Second-order perturbation theory made rigorous: a lower bound on the ¹P° energy of Ru³⁸⁺

In Ru³⁸⁺, N = 6 electrons move around a fixed nucleus of charge Z = 44. In atomic units their nonrelativistic Hamiltonian is H = Σ h_i + Σ 1/r_ij, with h = −½∇² − Z/r and the second sum over the 15 pairs. We bound E, the lowest energy with total spin S = 0, orbital angular momentum L = 1 and odd parity, in the continuum and not just in a basis set. H conserves those and the z components of S and L, so we fix them all. States and levels of H always mean those of this sector. Working is shown rounded, but the final bounds have been verified in interval arithmetic from the exact integrals. Bounds on E are rounded outwards, and the windows between them come from the printed numbers. Some other working uses unrounded values, so its last digits may not match, and a number printed as zero may only be small.

Shells and pairs
The levels of h are −Z²/2n², which is −968 for the K shell (1s) and −242 for the L shell (2s and 2p). Call everything orthogonal to them external, or X. There h ≥ −Z²/18 = −107.6. The lowest occupation of the shells is K²L⁴, with a one-electron energy of −(3/2)Z² = −2904. Its only ¹P° term comes from the configuration 1s² 2s 2p³. Call it Φ. Here are the hydrogenic pair states ψ, with the mean number of pairs that Φ has in each. The last column is the squared norm of the part of ψ/r₁₂ in which both electrons are external.
pair | number | ⟨r₁₂⟩ | ⟨1/r₁₂⟩ | both external
1s² ¹S | 1 | 0.04972 | 27.50 | 371
1s2s ¹S | 1/2 | 0.1402 | 10.20 | 70.4
1s2s ³S | 3/2 | 0.1423 | 8.269 | 1.91
1s2p ¹P° | 3/2 | 0.1161 | 11.43 | 36.6
1s2p ³P° | 9/2 | 0.1223 | 9.932 | 8.48
2s² ¹S | 0 | 0.1924 | 6.617 | –
2s2p ¹P° | 3/2 | 0.1529 | 8.422 | 24.8
2s2p ³P° | 3/2 | 0.2024 | 5.844 | 3.08
2p² ¹S | 2/3 | 0.1553 | 9.539 | 63.5
2p² ³P | 3/2 | 0.1641 | 7.219 | 6.98
2p² ¹D | 5/6 | 0.1605 | 8.147 | 24.9
The pairs 2s² ¹S and 2p² ¹S have the same symmetry. The element between them is 0.04290 for r₁₂.

The upper bound
Summed over the pairs, the repulsion is 27.50 + (1/2)·10.20 + (3/2)·8.269 + (3/2)·11.43 + (9/2)·9.932 + (3/2)·8.422 + (3/2)·5.844 + (2/3)·9.539 + (3/2)·7.219 + (5/6)·8.147 = 152.2, so the hydrogenic state has the energy −2751.8. With Z − q in place of Z in its orbitals, it has −(3/2)(Z² − q²) + 3.460(Z − q). That is least at q = 1.15, and gives E ≤ −2753.7. Hydrogenic orbitals with the separate charges 43.6 for 1s, 42.3 for 2s and 41.4 for 2p, made orthogonal in order of n, give E ≤ −2755.1.

Floors under the other states
Bazley's inequality says that 1/r₁₂ ≥ Π(Π r₁₂ Π)⁻¹Π for any projector Π on pair states. For each pair we may choose Π according to where the other electrons are, since that commutes with everything that acts on the pair. Take Π to project on the KK, KL or LL pair states, whichever makes the number of K electrons 2. The resulting Hamiltonian conserves the occupation of the shells. With two K electrons, each pair within the K and L shells keeps a repulsion of 1/⟨r₁₂⟩. The exception is 2s² ¹S with 2p² ¹S, whose 2 × 2 matrix has to be inverted. That gives them 5.539 and 6.863, with −1.530 between them. All other pairs keep nothing.

In K²L³X, the K and L electrons must have spin 1/2. Of such terms, 1s² 2s² 2p with 1s² 2p³ ²P° keeps the least repulsion, 20.11 + 7.131 + 3·7.027 + (1/2)·8.613 + (3/2)·8.176 + 5.539 + (1/2)·6.541 + (3/2)·4.940 = 81.1 in 1s² 2s² 2p, likewise 88.7 in 1s² 2p³, and −1.2 between them. The lower eigenvalue of that matrix is 80.9. In the same way, each other occupation that occurs in the sector has a floor under its energy.
occupation | one-electron energy ≥ | lowest term | repulsion kept | floor
K²L³X | −2769.6 | 1s² 2s² 2p with 1s² 2p³ ²P° | 80.9 | −2688.6
K²L²X² | −2635.1 | 1s² 2s² with 1s² 2p² ¹S | 53.5 | −2581.6
KL⁵ | −2178.0 | – | 0 | −2178.0
KL⁴X | −2043.6 | – | 0 | −2043.6
KL³X² | −1909.1 | – | 0 | −1909.1
L⁶ | −1452.0 | – | 0 | −1452.0
L⁵X | −1317.6 | – | 0 | −1317.6
L⁴X² | −1183.1 | – | 0 | −1183.1
Of the remaining occupations that symmetry doesn't rule out, K²LX³ has the lowest floor, −2466.4.
Φ itself keeps a repulsion of 120.1, for an energy of −2783.9. So far, then, E ≥ −2784.0.

Treating Φ exactly
We needn't give up any repulsion in Φ. Let μ = ⟨Φ|H|Φ⟩ = −2751.8, and let R = (H − μ)Φ be the residual. Divide the states orthogonal to Φ into parts, such that H is at least the operator that equals μ + g_c on part c, and let w_c be the squared norm of R in that part. For a state aΦ + Σ χ_c, completing the square in each χ_c gives
⟨H − μ + x⟩ ≥ x|a|² + Σ [2 Re(a⟨χ_c|R⟩) + (x + g_c)|χ_c|²] ≥ [x − Σ w_c/(x + g_c)]|a|².
So E ≥ μ − x whenever every x + g_c is positive and x ≥ Σ w_c/(x + g_c). This is the Feshbach–Schur, or Löwdin, bound. Each gap g_c is a floor less μ.

Since Φ is an eigenstate of Σ h_i, R is just the part of (Σ 1/r_ij)Φ that is orthogonal to Φ. Its weight in K²L²X² is (3/2)·24.8 + (3/2)·3.08 + (2/3)·63.5 + (3/2)·6.98 + (5/6)·24.9 = 115. Its weight in K²L³X can be estimated from the spherical mean Y(r) of the potential that an outer electron feels from the others. The external part of Y times its orbital has a squared norm of ⟨Y²⟩ less the part within K and L, which is 1902 − 1670 = 232 for 2s and 2197 − 1979 = 218 for 2p. That adds up to 886 over the outer electrons, and with exchange and the other moves it is 744. Its whole squared norm is the variance σ² = 1599, and the lowest gap is g = 63.1. Temple's inequality would give x = σ²/g = 25.3. Our inequality with a single part needs x(x + 63.1) = 1599, or x = 19.4. But not all of R lies at the lowest floor. With one part for each occupation, x = 11.3:
part | weight w | gap g | w/(x + g)
K²L³X | 744 | 63.1 | 10.0
K²L²X² | 115 | 170.2 | 0.6
KL⁵ | 51.6 | 573.8 | 0.1
KL⁴X | 173 | 708.2 | 0.2
KL³X² | 131 | 842.7 | 0.2
L⁶ | 1.13 | 1300 | 0.0
L⁵X | 12.1 | 1434 | 0.0
L⁴X² | 371 | 1569 | 0.2

Step 1
We can divide a part further by the hydrogenic shell n of its external electrons, counting the continuum as n = ∞. Beyond shell n, each has h ≥ −Z²/2(n + 1)². At each step we try separating the next shell wherever we can, as far as n = 4 for one external electron and n = 3 for two.

Fixing the angular momentum l of a lone external electron fixes the parity of the others and limits their L, which can rule out their lowest term. In each part of K²L³X that isn't yet divided by l, we try separating the l with the most weight among those that would raise the floor.

The Hamiltonian H′ behind the floors discards D = H − H′ ≥ 0, whose mean in Φ is Δ = 152.2 − 120.1 = 32.2. With P = |Φ⟩⟨Φ|, our bound amounts to dropping (1 − P)D(1 − P). If we drop (1 − τP)D(1 − τP) instead, R is multiplied by τ, and Φ loses (1 − τ)²Δ. Writing s = Σ w_c/(x + g_c), the condition becomes x ≥ (1 − τ)²Δ + τ²s, which at the best τ is x ≥ sΔ/(s + Δ).

Of the seven divisions that we try, we list the best two.
try | x falls by
separate n = 3 in K²L³X | 2.3
separate l = 1 in K²L³X | 0.3
use the discarded repulsion | 2.7
So we use the discarded repulsion. Then x = 8.6, with s = 11.7.

Step 2
Of the seven divisions that we try, we list the best three.
try | x falls by
separate n = 3 in K²L³X | 1.5
separate l = 1 in K²L³X | 0.2
separate n = 3 in K²L²X² | 0.1
So we separate n = 3 in K²L³X. Then x = 7.1, with:
part | weight w | gap g | w/(x + g)
K²L³X with n = 3 for X | 257 | 63.1 | 3.7
K²L³X with n ≥ 4 for X | 487 | 110.2 | 4.1

Step 3
The floors don't need any repulsion in Φ. So where Π would put a pair's electron back in the L shell to make K²L⁴, we can instead project on pairs with that electron in shell n = 3. The largest eigenvalue of r₁₂ is under 13.62/Z with a K partner and 16.81/Z with an L partner, so that shell's floor in K²L³X rises by 44(2/13.62 + 3/16.81) = 14.3. But Φ then keeps only its KK repulsion, so Δ grows to 132.1.

Of the eight divisions that we try, we list the best three.
try | x falls by
separate l = 1 in K²L³X with n = 3 for X | 0.1
separate n = 4 in K²L³X | 0.3
separate n = 3 in K²L²X² | 0.1
let the n = 3 electron of K²L³X feel the repulsion | −0.8
So we separate n = 4 in K²L³X. Then x = 6.8, with:
part | weight w | gap g | w/(x + g)
K²L³X with n = 4 for X | 72.0 | 110.2 | 0.6
K²L³X with n ≥ 5 for X | 415 | 132.0 | 3.0

Step 4
Of the eight divisions that we try, we list the best three.
try | x falls by
separate l = 1 in K²L³X with n = 3 for X | 0.1
separate l = 1 in K²L³X with n ≥ 5 for X | 0.0
separate n = 3 in K²L²X² | 0.1
let the n = 3 electron of K²L³X feel the repulsion | −0.7
We keep a try only if it lowers x by at least 0.2, before rounding. Here none does, so we stop.

The proof
Take x = 6.9. The lowest gap of any state is 63.1, so every x + g_c is positive, and Σ w_c/(x + g_c) = 256.68/70.038 + 71.973/117.09 + 414.87/138.87 + 115.41/177.08 + 51.638/580.68 + 173.18/715.12 + 131.09/849.57 + 1.1283/1306.7 + 12.100/1441.1 + 370.91/1575.6 = 8.65. With Δ = 32.16, that makes sΔ/(s + Δ) = 6.82 ≤ x. So E ≥ μ − 6.9, with μ ≥ −2751.8.

Result
−2758.7 ≤ E ≤ −2755.1. The window of 3.6 is 2.4% of the hydrogenic state's repulsion, where Bazley's inequality alone left 28.9. For comparison, we try the hydrogenic states of eight other terms, each at its best q. Four come out below our window, and the highest of those is 1s² 2s 2p³ ⁵S°. It has a repulsion of 3.319Z, so with q = 1.11 its energy is at most −2759.7. That proves that the lowest ¹P° state lies at least 1.0 above the lowest ⁵S° state.